Weighted Anderson clusters for a spin-½ Heisenberg strip with four sites, one triangle and one pentagon per cell

Each cell n ∈ ℤ has spins aₙ, bₙ, cₙ and dₙ of length ½ (ħ = 1), and

H = Σₙ [0.5 (aₙ·bₙ + cₙ·dₙ + dₙ·bₙ₊₁) + aₙ·cₙ + aₙ·aₙ₊₁ + bₙ·aₙ₊₁].

Bound the ground-state energy per cell, e, by sharing each coupling among its copies in a finite cluster, equally and then optimally.

Gaps come from the printed, rounded bounds.

If the translates of K add up to H, then e is at least K's lowest level. All bounds are verified and rounded outwards. On the consecutive sites a₁, b₁, c₁, d₁, a₂, b₂ (written a₁…b₂), equal shares give

K = (1/4) (a₁·b₁ + a₂·b₂) + a₁·c₁ + a₁·a₂ + b₁·a₂ + (1/2) (c₁·d₁ + d₁·b₂).

The sectors of K begin at −1.981 for total spin 0 (5 multiplets), −1.574 for 1 (9), −0.687 for 2 (5) and 1.125 for 3 (1). So e ≥ −1.981.

The lowest multiplet has ⟨a₁·b₁⟩ = 0.16 and ⟨a₂·b₂⟩ = −0.004. To first order, moving part of a positive coupling to a copy with a higher mean raises the level. Optimizing and rounding gives

K = 0.75 a₁·b₁ − 0.25 a₂·b₂ + a₁·c₁ + a₁·a₂ + b₁·a₂ + 0.5 c₁·d₁ + 0.5 d₁·b₂.

The sectors of K begin at −1.9393 for total spin 0, −1.503 for 1, −0.754 for 2 and 1.125 for 3. So e ≥ −1.940.

Matrix-product states of bond dimension χ give e ≤ −1.098 (χ = 2), −1.385 (χ = 4), −1.410 (χ = 8), −1.420 (χ = 16) and −1.424 (χ = 32 to 48). For 13 of the 29 clusters tried, picked by their results, the table has the lower bound with equal shares, that level's total spin, and the bound with optimized shares. A gap is the distance to −1.424 as a fraction of |e| ≈ 1.424.

cluster | spins | states | equal shares | total spin | gap | optimized | gap | time
d₁…a₃ | 6 | 64 | −1.793 | 0 | 26% | −1.793 | 26% | 0.01 s
a₁…c₂ | 7 | 128 | −1.717 | ½ | 21% | −1.623 | 14% | 0.04 s
a₁…d₂ | 8 | 256 | −1.851 | 0 | 30% | −1.619 | 14% | 0.06 s
a₁…a₃ | 9 | 512 | −1.629 | ½ | 14% | −1.537 | 7.9% | 0.1 s
a₁…b₃ | 10 | 1024 | −1.616 | 1 | 13% | −1.506 | 5.8% | 0.2 s
b₁…c₃ | 10 | 1024 | −1.627 | 0 | 14% | −1.576 | 11% | 0.1 s
c₁…d₃ | 10 | 1024 | −1.750 | 0 | 23% | −1.580 | 11% | 0.2 s
d₁…a₄ | 10 | 1024 | −1.642 | 0 | 15% | −1.535 | 7.8% | 0.2 s
d₁…b₄ | 11 | 2048 | −1.625 | ½ | 14% | −1.497 | 5.1% | 0.3 s
c₁…b₄ | 12 | 4096 | −1.646 | 1 | 16% | −1.478 | 3.8% | 0.5 s
d₁…c₄ | 12 | 4096 | −1.562 | 0 | 9.7% | −1.493 | 4.8% | 0.5 s
c₁…c₄ | 13 | 8192 | −1.584 | ½ | 11% | −1.475 | 3.6% | 1 s
a₁…b₄ | 14 | 16384 | −1.596 | 0 | 12% | −1.472 | 3.4% | 2 s

So −1.472 ≤ e ≤ −1.424. The lower bound comes from the row a₁…b₄, by a separate certificate that is not printed. Optimized, a₁…a₃ already beats the −1.562 of twelve spins with equal shares. The cluster c₁…d₃, which cuts a₁·c₁, a₁·a₂, b₁·a₂ on the left and a₃·a₄, b₃·a₄, d₃·b₄ on the right, leaves an optimized gap of 0.156, which is 1.9 times the 0.082 of a₁…b₃, which cuts a₀·a₁, b₀·a₁, d₀·b₁ on the left and a₃·c₃, a₃·a₄, b₃·a₄ on the right. On d₁…b₄ optimizing gains 0.128. With the rest kept equal, reweighting aₙ·bₙ, cₙ·dₙ and dₙ·bₙ₊₁ alone recovers 48% of the unrounded gain; aₙ·cₙ, aₙ·aₙ₊₁ and bₙ·aₙ₊₁ alone, 78% (separate gains need not add up).

On a₁…b₄, the rounded shares below, listed from left to right, prove e ≥ −1.476. This cluster's −1.472 in the table above uses the shares before rounding. At the optimum, some state of the lowest level gives all copies of a term one mean. The means are uncertified.

term | copies' means at equal shares | new shares | common mean at the optimum | trial state
aₙ·bₙ | 0.12, 0.09, 0.12, −0.04 | 0.09, 0.27, 0.08, 0.06 | 0.101 | 0.092
aₙ·cₙ | −0.68, −0.34, −0.53 | 0.03, 0.22, 0.75 | −0.455 | −0.462
aₙ·aₙ₊₁ | −0.18, −0.21, −0.18 | 0.14, 0.54, 0.32 | −0.226 | −0.203
bₙ·aₙ₊₁ | −0.54, −0.33, −0.66 | 0.16, 0.82, 0.02 | −0.402 | −0.381
cₙ·dₙ | −0.20, −0.57, −0.18 | 0.16, 0.08, 0.26 | −0.377 | −0.347
dₙ·bₙ₊₁ | −0.60, −0.24, −0.70 | 0.37, 0.03, 0.1 | −0.502 | −0.503

Periodic rings have the uncertified energies per cell −1.3836 for 3 cells (above [−1.472, −1.424]) and −1.4540 for 4 (inside).

With coupling J on aₙ·bₙ, cₙ·dₙ and dₙ·bₙ₊₁, the cluster a₁…b₂ has these rounded best shares. The upper bounds use χ ≤ 16.

J | equal-share bound | shares of aₙ·bₙ | e ≥ | e ≤
0.25 | −1.791 | 0.5, −0.25 | −1.752 | −1.247
0.75 | −2.184 | 1, −0.25 | −2.146 | −1.623
1 | −2.401 | 1, 0 | −2.367 | −1.856
1.5 | −2.900 | 1, 0.5 | −2.890 | −2.541